Two proposed lower bounds for one electron and charges 1 and 3/4 at R = 3.3

In atomic units and in the continuum, h = −∇²/2 − 1/r₁ − 3/(4r₂), with the centres fixed 3.3 apart. E is its lowest level.
Test these claims.
(a) The 1s orbital of the first centre is that atom's exact ground state, so perturbing it to first order gives E ≥ −1/2 − (3/4)·(1 − 4.3·e^(−6.6))/3.3.
(b) exp(−r₁ − 3r₂/4) has the local energy −25/32 − (3/4)·cos θ, with θ the angle at the electron. Where r₁ = r₂ = 3.3, θ = 60°, and the electron is mostly closer, so E ≥ −25/32 − 3/8.

Final and intermediate bounds are rounded outwards (lower ones down, upper ones up) unless marked otherwise, with their coefficients and those of P rounded in the safe direction. The gap comes from the printed bounds.

1. A bound that holds. Put ξ = (r₁ + r₂)/3.3, η = (r₂ − r₁)/3.3, x = (1 − η)/2 and ψ = (ξ + c)^σ·e^(βη − pξ)P(x), with σ = 5.775/(2p) − 1. Then hψ/ψ + 2p²/3.3² = (GP/P − f)/(2r₁r₂), where y = 1/(ξ + c),
f = σ[2pc + σ + 1 − 2(p(c² − 1) + cσ)y + (σ − 1)(c² − 1)y²] and GP = x(1 − x)(4(p² − β²)P + 4βP′ − P″) + (1 − 2x)((2β − 0.825)P − P′).
By Barta's inequality, P > 0 and GP ≥ P·max f prove that h is at least −2p²/R², with R the distance between the centres. P comes from the power series, and a polynomial is nonnegative on [0, 1] if its coefficients' running sums are.
At p = 2.06, σ = 5.775/4.12 − 1 ≈ 0.40170, and c = 0.9 gives f ≤ 2.053 + 0.024y + 0.046y² ≤ 2.079 for 0 < y ≤ 1/1.9.
With β = 1, P = 1 − 0.91x + 1.49x² + 0.06x³ + 1.06x⁴ + 0.71x⁵ + 0.79x⁶ has GP − 2.079P = 0.006 + 0.02704x − 0.029564x² + 0.14282x³ + 0.037368x⁴ − 0.05844x⁵ + 31.0163x⁶ − 19.778548x⁷ − 10.249776x⁸, with running sums 0.006, 0.03304, 0.003476, 0.146296, 0.183664, 0.125224, 31.141524, 11.362976, 1.1132.
So E ≥ −2·2.06²/3.3² ≥ −0.7794.

2. A trial state. Take e^(−1.84ξ)Y with Y = 1 + 0.8η + 1.2η² + 0.5η³. The volume element is (ξ² − η²)dξ dη. So for charges Z₁ and Z₂ and a decay rate w in ξ, ⟨h⟩ = 2⟨w²(ξ² − 1) + (1 − η²)Y′²/Y² − R(Z₁ + Z₂)ξ − R(Z₁ − Z₂)η⟩/(R²⟨ξ² − η²⟩), with separate averages over ξ and η. The weight e^(−3.68ξ) on ξ > 1 gives ⟨ξ⟩ = 117/92 and ⟨ξ²⟩ = 7157/4232. Also
Y² = 1 + 1.6η + 3.04η² + 2.92η³ + 2.24η⁴ + 1.2η⁵ + 0.25η⁶ and (1 − η²)Y′² = 0.64 + 3.84η + 7.52η² + 3.36η³ − 5.91η⁴ − 7.2η⁵ − 2.25η⁶.
The weight Y² has mean 26219/10500 on |η| < 1, and gives ⟨η⟩ = 13532/26219, ⟨η²⟩ = 40607/78657 and ⟨(1 − η²)Y′²/Y²⟩ = 17254/26219. So
⟨h⟩ ≈ 2(1.84²·0.69116 + 0.658072 − 5.775·1.27174 − 0.825·0.516114)/(3.3²(1.69116 − 0.516254)), and ⟨h⟩ ≤ −0.7459.

3. The claims.
(a) comes to −0.7260 (rounded down), and is false: the trial state lies at least 0.0199 below it. E is concave in the second charge, so its tangent is an upper bound.
(b) comes to −1.1562 (rounded up). That's true, as E ≥ −0.7794, but the argument fails. Barta's bound needs the least local energy anywhere, however unlikely the place. On the axis beyond either centre θ = 0, which gives −49/32.

Result: −0.7794 ≤ E ≤ −0.7459. The gap is 4.5% of the trial state's total binding, 0.7459.